Ground-state positivity for the XYZ model on a triangle with a tail

Each site has a spin ½ with Pauli matrices X, Y, Z, and a string is a product of these. Without a trial state, bound ⟨O⟩ from below in every ground state, for
  H = −2X₁X₂ − X₁X₃ − X₂X₃ − 2X₃X₄ + 2Y₁Y₂ + 2Y₁Y₃ + 2Y₂Y₃ − 3Y₃Y₄ + 2Z₁Z₂ + 2Z₁Z₃ + 2Z₂Z₃ + 2Z₃Z₄
    O = −Z₃Z₄

Lower bounds are rounded down. Percentages come from the rounded numbers as printed.

No operator A can lower a ground state's energy E₀, so ⟨A†[H, A]⟩ = ⟨A†(H − E₀)A⟩ ≥ 0. Write Re for the Hermitian part. Squares have nonnegative means in any state. Take
  A₁ = 3Y₃Z₄ + 5iX₄ + Z₃Y₄
    [H, A₁] = −6iX₁Z₃Z₄ + 2iX₁Y₃Y₄ − 6iX₂Z₃Z₄ + 2iX₂Y₃Y₄ − 20Z₃Y₄ − 18iX₃ − 30Y₃Z₄ + 4iY₁X₃Y₄ + 4iY₂X₃Y₄ − 22iX₄ − 12iZ₁X₃Z₄ − 12iZ₂X₃Z₄
    Re(A₁†[H, A₁]) = −220 + 20X₁X₃ + 12X₁X₄ + 20X₂X₃ + 12X₂X₄ − 180X₃X₄ − 176Z₃Z₄ − 4Y₁Y₃ − 4Y₂Y₃ + 234Y₃Y₄ − 36Z₁Z₃ − 36Z₂Z₃
  A₂ = Y₃ + 3iZ₃X₄ + 5Y₄
    [H, A₂] = −2iX₁Z₃ − 6X₁Y₃X₄ − 2iX₂Z₃ − 6X₂Y₃X₄ − 24iZ₃X₄ − 12Y₃ − 24iX₃Z₄ − 12Y₁X₃X₄ − 12Y₂X₃X₄ − 12Y₄ − 4iZ₁X₃ − 4iZ₂X₃
    Re(A₂†[H, A₂]) = −144 + 20X₁X₃ − 12X₁X₄ + 20X₂X₃ − 12X₂X₄ + 180X₃X₄ − 180Z₃Z₄ − 36Y₁Y₃ − 36Y₂Y₃ − 144Y₃Y₄ − 4Z₁Z₃ − 4Z₂Z₃
  A₃ = 10 − 4X₁X₃ − 4X₂X₃ − 9Y₃Y₄ + 4Z₁Z₃ + 4Z₂Z₃
    A₃² = 245 − 80X₁X₃ − 80X₂X₃ − 180Y₃Y₄ + 80Z₁Z₃ + 80Z₂Z₃ + 32X₁X₂ + 32Y₁Y₃ + 32Y₂Y₃ + 32Z₁Z₂
Let W = 2Re(A₁†[H, A₁]) + 2Re(A₂†[H, A₂]) + A₃², and compare it with O term by term:
operator | coefficient in W | in 712·O
Z₃Z₄ | 2·(−176) + 2·(−180) = −712 | −712
X₁X₃ | 2·20 + 2·20 − 80 = 0 | 0
X₁X₄ | 2·12 + 2·(−12) = 0 | 0
X₂X₃ | 2·20 + 2·20 − 80 = 0 | 0
X₂X₄ | 2·12 + 2·(−12) = 0 | 0
X₃X₄ | 2·(−180) + 2·180 = 0 | 0
Y₁Y₃ | 2·(−4) + 2·(−36) + 32 = −48 | 0
Y₂Y₃ | 2·(−4) + 2·(−36) + 32 = −48 | 0
Y₃Y₄ | 2·234 + 2·(−144) − 180 = 0 | 0
Z₁Z₃ | 2·(−36) + 2·(−4) + 80 = 0 | 0
Z₂Z₃ | 2·(−36) + 2·(−4) + 80 = 0 | 0
X₁X₂ | 32 | 0
Z₁Z₂ | 32 | 0
1 | 2·(−220) + 2·(−144) + 245 = −483 | 0
So 712·O = W + 483 + 48Y₁Y₃ + 48Y₂Y₃ − 32X₁X₂ − 32Z₁Z₂. As ⟨W⟩ ≥ 0 and no string's mean exceeds 1 in size, ⟨O⟩ ≥ (483 − 48 − 48 − 32 − 32)/712 = 323/712 ≥ 0.4536.

Numerically (uncertified) the mean is 0.896, of which the bound proves 51%.